A dilute three-dimensional Bose gas with two repulsive steps

Spinless bosons fill space, with ħ = mass = 1 and a pair potential v(r) that is 4 up to r = 0.5, 0.25 up to r = 1 and 0 beyond. We bound the ground-state energy per particle, e, in the thermodynamic limit, at the densities n = 0.0005, n = 0.000005, n = 5×10⁻¹¹ and n = 2×10⁻¹⁷.

Bounds on e are rounded outwards (lower ones down, upper ones up), and the gaps between them come from the printed numbers. Each k² is rounded down.

Solve ∇²f = vf outwards, with sinh(κr)/r and cosh(κr)/r, κ = √v: κ = 2 gives f′/f = 0.6261 at r = 0.5 and κ = 0.5 gives f′/f = 0.20215 at r = 1. Matching 1 − a/r gives the scattering length a = 0.20215/1.20215 = 0.1682. Energies marked * are in units of the dilute limit, 2πna. The mean field would give e* ≤ 1.425.

Dyson's lemma. If −∇²f + vf = k²f has f > 0 and f′ ≥ 0 up to R, then integrating along rays in the other particles' Voronoi cells gives H ≥ k²X/2, where X counts the particles with a neighbour within R. The others form a packing, so their share is at most √2/(nR³) (Hales), and e ≥ k²(1 − share)/2.

From above, take such an f with f′(b) just above 0, scaled to 1 from b on. Its product over pairs has e = (n/2)∫g(v − ½∇²ln f) (Jackson–Feenberg). The bracket is nonnegative, and as f ≤ 1 the pair distribution obeys g ≤ f²/(1 − h)², with h = n∫(1 − f²). So e ≤ e₂/(1 − h)², where e₂ = (n/2)∫(f′² + vf²).

Quantity | n = 0.0005 | n = 0.000005 | n = 5×10⁻¹¹ | n = 2×10⁻¹⁷
na³ | 2.38×10⁻⁶ | 2.38×10⁻⁸ | 2.38×10⁻¹³ | 9.52×10⁻²⁰
R | 17 | 85 | 4100 | 550000
k² | 0.000104 | 8.24×10⁻⁷ | 7.32×10⁻¹² | 3.03×10⁻¹⁸
packed share | 0.576 | 0.461 | 0.410 | 0.425
e* ≥ | 0.0417 | 0.0420 | 0.0408 | 0.0412
b | 6 | 30 | 1500 | 200000
h | 0.00767 | 0.00191 | 0.0000477 | 3.38×10⁻⁷
e₂* | 1.0346 | 1.0068 | 1.00013 | 1.0000
e* ≤ | 1.0507 | 1.0107 | 1.0003 | 1.0001

Cells (Lieb–Yngvason). In Neumann cells of side ℓ, keep a share η of the kinetic energy, with gap Δ = ηπ²/(2ℓ²), and turn the rest into UX, with U = (1 − η)k²/2. In the constant state |0⟩ of p particles, let q be the chance that a pair is within R, and q₀ ≤ 1 its value without walls. Then ⟨X⟩ ≥ x = p(q/q₀)(1 − (1 − q₀)^(p−1)), and counting pairs gives ⟨X²⟩/⟨X⟩ ≤ w = min(p, p(p − 1)q[2 + (p − 2)(4q₀ + (p − 3)q)]/x). Since X ≥ X|0⟩⟨0|X/⟨X⟩, the cell's energy Eₚ is at least the smaller root of E² − (Δ + Uw)E + ΔUx, and E₁ = 0. If Eₚ ≥ μp − c up to a p at which Eₚ ≥ μp, superadditivity extends that to all p, and e ≥ μ − c/(nℓ³). The tables show a few p, and their x, w and Eₚ* use unrounded inputs.

n = 0.0005: ℓ = 18, R = 6, k² = 0.00245 and η = 0.39 give Δ* = 11.2, U* = 1.41 and q = 0.1033. Take μ* = 0.3824.
p | 2 | 6 | 10
x | 0.2066 | 2.276 | 5.199
w | 2.000 | 6.000 | 10.00
Eₚ* | 0.2375 | 2.047 | 3.837
Eₚ* − μ*p | −0.5273 | −0.2474 | 0.013
The worst of all p ≤ 10 is p = 2, so e* ≥ 0.3824 − 0.5273/2.916, which certifies 0.201.

n = 0.000005: ℓ = 92, R = 24, k² = 0.0000369 and η = 0.25 give Δ* = 27.6, U* = 2.62 and q = 0.05442. Take μ* = 0.6057.
p | 2 | 4 | 11 | 17
x | 0.1088 | 0.6057 | 4.333 | 8.828
w | 2.000 | 2.915 | 11.00 | 17.00
Eₚ* | 0.2414 | 1.290 | 6.243 | 10.32
Eₚ* − μ*p | −0.97 | −1.1328 | −0.4197 | 0.0231
The worst of all p ≤ 17 is p = 4, so e* ≥ 0.6057 − 1.1328/3.89344, which certifies 0.314.

n = 5×10⁻¹¹: ℓ = 6900, R = 780, k² = 1.06×10⁻⁹ and η = 0.11 give Δ* = 216, U* = 8.93 and q = 0.005311. Take μ* = 1.282.
p | 2 | 8 | 17 | 36 | 54
x | 0.01062 | 0.2921 | 1.381 | 6.047 | 13.04
w | 2.000 | 2.347 | 3.639 | 9.718 | 20.22
Eₚ* | 0.08762 | 2.401 | 11.22 | 45.29 | 79.21
Eₚ* − μ*p | −2.47638 | −7.855 | −10.574 | −0.862 | 9.982
The worst of all p ≤ 54 is p = 17, so e* ≥ 1.282 − 10.574/16.42545, which certifies 0.638.

n = 2×10⁻¹⁷: ℓ = 1.8×10⁶, R = 70000, k² = 1.47×10⁻¹⁵ and η = 0.032 give Δ* = 2310, U* = 33.7 and q = 0.0002357. Take μ* = 1.727.
p | 2 | 58 | 116 | 297 | 478
x | 0.0004714 | 0.7739 | 3.101 | 19.99 | 50.71
w | 2.000 | 2.800 | 5.222 | 23.57 | 59.10
Eₚ* | 0.01542 | 25.30 | 101.1 | 627.8 | 1326
Eₚ* − μ*p | −3.43858 | −74.866 | −99.232 | 114.881 | 500.494
The worst of all p ≤ 478 is p = 116, so e* ≥ 1.727 − 99.232/116.64, which certifies 0.876.

Result | n = 0.0005 | n = 0.000005 | n = 5×10⁻¹¹ | n = 2×10⁻¹⁷
e* ≥, cells reoptimized for Temple's Ux(Δ − Uw)/(Δ − Ux) | 0.173 | 0.277 | 0.631 | 0.875
best gap/upper bound | 81% | 69% | 36% | 12%